Laser alignment of 2-cyanophenol at 5 GW/cm²

Treat 2-cyanophenol (SMILES N#Cc1ccccc1O), with the dihedral C(also bonded to C and C)–C–O–H near 0°, as a rigid rotor with polarizabilities 18.99, 14.07 and 7.55 Å³ along its principal axes of inertia a, b and c (B3LYP/def2-SVPD), in a linearly polarized, nonresonant laser. With no angular momentum about the polarization, a state is a function of the polarization's direction n = (x, y, z) in that frame. In GHz, with L = −i n×∇ on the unit sphere, rounded rotational constants, a coupling of 0.3163 per Å³·GW/cm² and an isotropic shift dropped,

H = 3.03 L_x² + 1.5 L_y² + L_z² − 18.1x² − 10.3y².

Ignoring nuclear spin, bound the ground level E, the distance δ to the lowest level that is odd under n → −n, and the alignment ⟨x²⟩. All claims are about this model, not about experiment.

Bounds, including derived ones, are rounded outwards (lower ones down, upper ones up). Percentages come from the printed numbers.

Write X = x², Y = y² and Z = z², so that X + Y + Z = 1. Since ‖(iL_x − w·yz)ψ‖² ≥ 0, L_x² ≥ w(Z − Y) − w²YZ for any real w, and cyclically for the other axes. The choices w = (−0.654, 2.76, −2.24) give

3.03 L_x² ≥ −1.98162(Z − Y) − 1.29597948YZ,
1.5 L_y² ≥ 4.14(X − Z) − 11.4264ZX,
1 L_z² ≥ −2.24(Y − X) − 5.0176XY,

so H ≥ U ≈ −11.72X − 10.5584Y − 6.1216Z − 1.296YZ − 11.4264ZX − 5.0176XY. A quadratic on a triangle is lowest at a corner, or at a stationary point of an edge or of the inside. The corners give −11.7200, −10.5584 and −6.1216, and the stationary points −12.4631 at (0.745, 0, 0.255) and −12.4608 at (0.616, 0.384, 0). Hence E ≥ −12.464, where the potential alone gives −18.1.

The table shows what each square is worth, with the other w's optimized again. If the w's add to zero, U is the local energy of the exponential of a quadratic form, as in Barta's method. Slack is the distance to the best upper bound below, −11.7341213, relative to the zero-point energy 6.37.

choice | bound | slack
all three free | −12.464 | 11%
sum zero: (−0.592, 2.8, −2.208) | −12.474 | 12%
without 3.03 L_x² | −12.631 | 14%
without 1.5 L_y² | −14.66 | 46%
without 1 L_z² | −13.52 | 28%

Here the third free parameter gains almost nothing over Barta's form.

From above, |x|² has ⟨x²⟩ = 5/7 and energy 2.5·4/3 − 18.1·5/7 − 10.3/7, so E ≤ −11.066, too high by 10% of the zero-point energy. To converge, keep the spherical harmonics of one parity up to degree J (Ritz's upper bound), and among the rest replace the potential by −18.1. That lowers H and leaves only degree J + 2 coupled, while higher degrees lie above 1(J + 4)(J + 5) − 18.1.

J (even, odd) | E | odd level | δ | time
0, 1 | [−14.1, −9.4] | [−11.9, −10.4] | [−2.5, 3.7] | 10 ms
2, 3 | [−11.78, −11.62] | [−11.268, −11.247] | [0.35, 0.54] | 10 ms
4, 5 | [−11.7343, −11.7331] | [−11.263893, −11.263809] | [0.4692, 0.4705] | 10 ms
6, 7 | [−11.7341240, −11.7341213] | [−11.26388432, −11.26388418] | [0.470236, 0.470240] | 20 ms

This passes the three squares at J = 2. Without the laser δ would be 2.5, so it is now 0.19 of that. E is concave in the coefficient 18.1 of −x², with slope −⟨x²⟩. It is at least −11.60686 at 17.9 and −11.86216 at 18.3, and at most −11.73412 midway. So (−11.60686 + 11.73412)/0.2 ≤ ⟨x²⟩ ≤ (−11.73412 + 11.86216)/0.2, and the a axis of 2-cyanophenol has 0.6363 ≤ ⟨x²⟩ ≤ 0.6402. The last Ritz state has means (0.638, 0.201, 0.161) for (X, Y, Z), uncertified.

Gaps and ratios use the printed bounds unless stated. Intermediate decimals and uncertified values are each rounded from full precision.